A moment bootstrap for the Hubbard model on the lattice of corner-sharing octahedra at n = 4/3

Spin-½ electrons move on an infinite three-dimensional lattice with sites A, B and C in each cell. Each cell's bonds, with the far end's cell offset in brackets, are A–B, A–C, B–C, A–B(1,0,0), A–C(1,0,0), B–A(0,1,0), B–C(0,1,0), C–A(0,0,1), C–B(0,0,1), A–C(1,0,−1), A–B(1,−1,0), B–C(0,1,−1). Each site has eight bonds.

  H = −Σ_bonds t T_ij + Σ_sites U d_i,

with T_ij = Σ_σ (c†_iσ c_jσ + h.c.), n_i = n_i↑ + n_i↓ and d_i = n_i↑ n_i↓. Here t = 1 and U = 4. There are n = 4/3 electrons per site, or 4 per cell, and e is the ground-state energy per site. Which families of operators raise the lower bound on e most?

Bounds on e are rounded outwards (lower ones down, upper ones up). Gaps and percentages come from the rounded bounds.

For any operators O_a, the matrix ⟨O_a† O_b⟩ is positive semidefinite. The expectation values (moments) of a ground state averaged over the symmetries of H obey this. So the least energy of all symmetric moments that do, and that have the given density, is a lower bound, which a sum of squares certifies. Sites are named by position, so B100 is site B of cell (1,0,0). The equation of motion
  [c↑(A011), H] = −[c↑(B001) + c↑(C010) + c↑(B011) + c↑(C011) + c↑(B101) + c↑(C110) + c↑(B111) + c↑(C111)] + 4 n↓(A011) c↑(A011)
suggests which O to try.

Positive density matrices on single bonds, kept throughout, give e ≥ −3.6875. At that optimum the amplitudes g = ⟨c†_i↑ c_j↑⟩ around a site have Σg² = 8 × 0.332² ≈ 0.882, above Pauli's limit ⟨n↑⟩(1 − ⟨n↑⟩) = 0.667 × 0.333 ≈ 0.222. Operators are taken from windows: those of radius 0 and 1, counted in bonds, around the sites A011 B101 C110 A111 B111 C111 hold 6 and 30 sites. Taking as O every c_i and c†_i in the largest window gives −0.7250. That optimum has Σg² = 8 × 0.1286² ≈ 0.132. The site is empty, spin up, spin down or doubly occupied with probabilities 0, 0.3335, 0.3335 and 0.333, for which Cauchy–Schwarz allows 0.3335(√0 + √0.333)² ≈ 0.111, so no state has these moments. Adding b_iσ = (2n_i,−σ − 1)c_iσ gives −0.4542.

Upper bounds come from trial states. Uncorrelated sites, filled at random so as to minimize just the on-site terms, have energy 4/3. A Hartree–Fock state in a doubled cell (local spins up to 0.02, hardly any net spin) gives e ≤ −0.0960. Separate rods holding 9/16 of the bonds, in matrix-product states of bond dimension 50, give e ≤ 0.2647. A gap is the distance from a lower bound to −0.0960, relative to the energy 4/3 + 0.0960 ≈ 1.4293 gained over the uncorrelated sites.

Each round now tries every remaining family and keeps the best. One-site operators fill the window of radius 1, and the others that of radius 0, which has 12 bonds. Here a pair i, j is a bond; l is two bonds from i; ñ_i = n_i − 1; S is the spin. Adjoints and all spin components are included. The 4-site ρ is the density matrix of the sites A011 B101 C110 A111. A ground state also has ⟨[H, O]⟩ = 0, which is tried for number-conserving O of low degree whose equation needs no new moments. Each entry is the rise of the rounded lower bound, in percent of the distance 0.3582 from −0.4542 to the upper bound, and 0 stands for anything under 0.05.
family | new moments at first | round 1 | round 2 | round 3 | round 4
{n_i, n_i², S_i, c†_i c_j} | 90 | 0 | 0 | 0.2 | 0
{c_i c_i, c_i c_j} | 30 | 0 | 0 | 0 | 0
ñ_i c_j | 49 | 0 | 0 | 0.4 | 0.2
S_i c_j | 51 | 0.1 | 0.4 | kept | kept
c†_i c_j c_j | 50 | 0 | 0 | 0 | 0
S_i S_j | 7 | 0 | 0 | 0 | 0
{c†_i b_j, b†_i b_j} | 54 | 0 | 0 | 0 | 0
S_i b_j | 51 | 0.6 | kept | kept | kept
c†_i c_l | 5 | 0 | 0 | 0 | 0
4-site ρ | 261 | 0.2 | 0.1 | 0.5 | kept
⟨[H, O]⟩ = 0 | 0 | no equations | no equations | no equations | no equations

In the ladder each row adds to those above it. The last columns are some uncertified means at one optimum. Sums and limits use their unrounded values.
added | moments | largest matrix | seconds for this solve alone | lower bound | gap | d_i | T_ij | S_i·S_j | Σg² | its Cauchy–Schwarz limit
bonds only | 10 | 4 | <0.1 | −3.6875 | 251% | 0.406 | 1.328 | −0.141 | 0.882 | 0.214
c_i | 22 | 30 | <0.1 | −0.7250 | 44% | 0.333 | 0.515 | −0.087 | 0.132 | 0.111
b_i | 48 | 60 | 0.1 | −0.4542 | 25% | 0.369 | 0.483 | −0.095 | 0.117 | 0.189
S_i b_j | 99 | 84 | 0.3 | −0.4522 | 25% | 0.371 | 0.484 | −0.016 | 0.117 | 0.191
S_i c_j | 153 | 108 | 0.8 | −0.4506 | 25% | 0.373 | 0.485 | −0.023 | 0.118 | 0.192
4-site ρ | 379 | 108 | 2 | −0.4489 | 25% | 0.373 | 0.485 | −0.024 | 0.118 | 0.193
ñ_i c_j | 417 | 132 | 2 | −0.4481 | 25% | 0.374 | 0.486 | −0.021 | 0.118 | 0.194
all the others at once | 644 | 175 | 6 | −0.4476 | 25% | 0.374 | 0.486 | −0.021 | 0.118 | 0.194

From the bound −0.4481 after round 4, leaving out c_i costs 0.5456; b_i costs 0.2012; S_i b_j costs 0.0038; S_i c_j costs 0.0030; 4-site ρ costs 0.0012; ñ_i c_j costs 0.0008.

The gap 0.3516 of the best bound splits among the terms of H by the difference of their uncertified means:
term | coefficient per site | mean in the bound | in the best trial state | part of the gap
d_i | 4 | 0.374 | 0.444 | 0.280
T_ij | −4 | 0.486 | 0.468 | 0.072

Result: −0.4476 ≤ e ≤ −0.0960, a gap of 25%.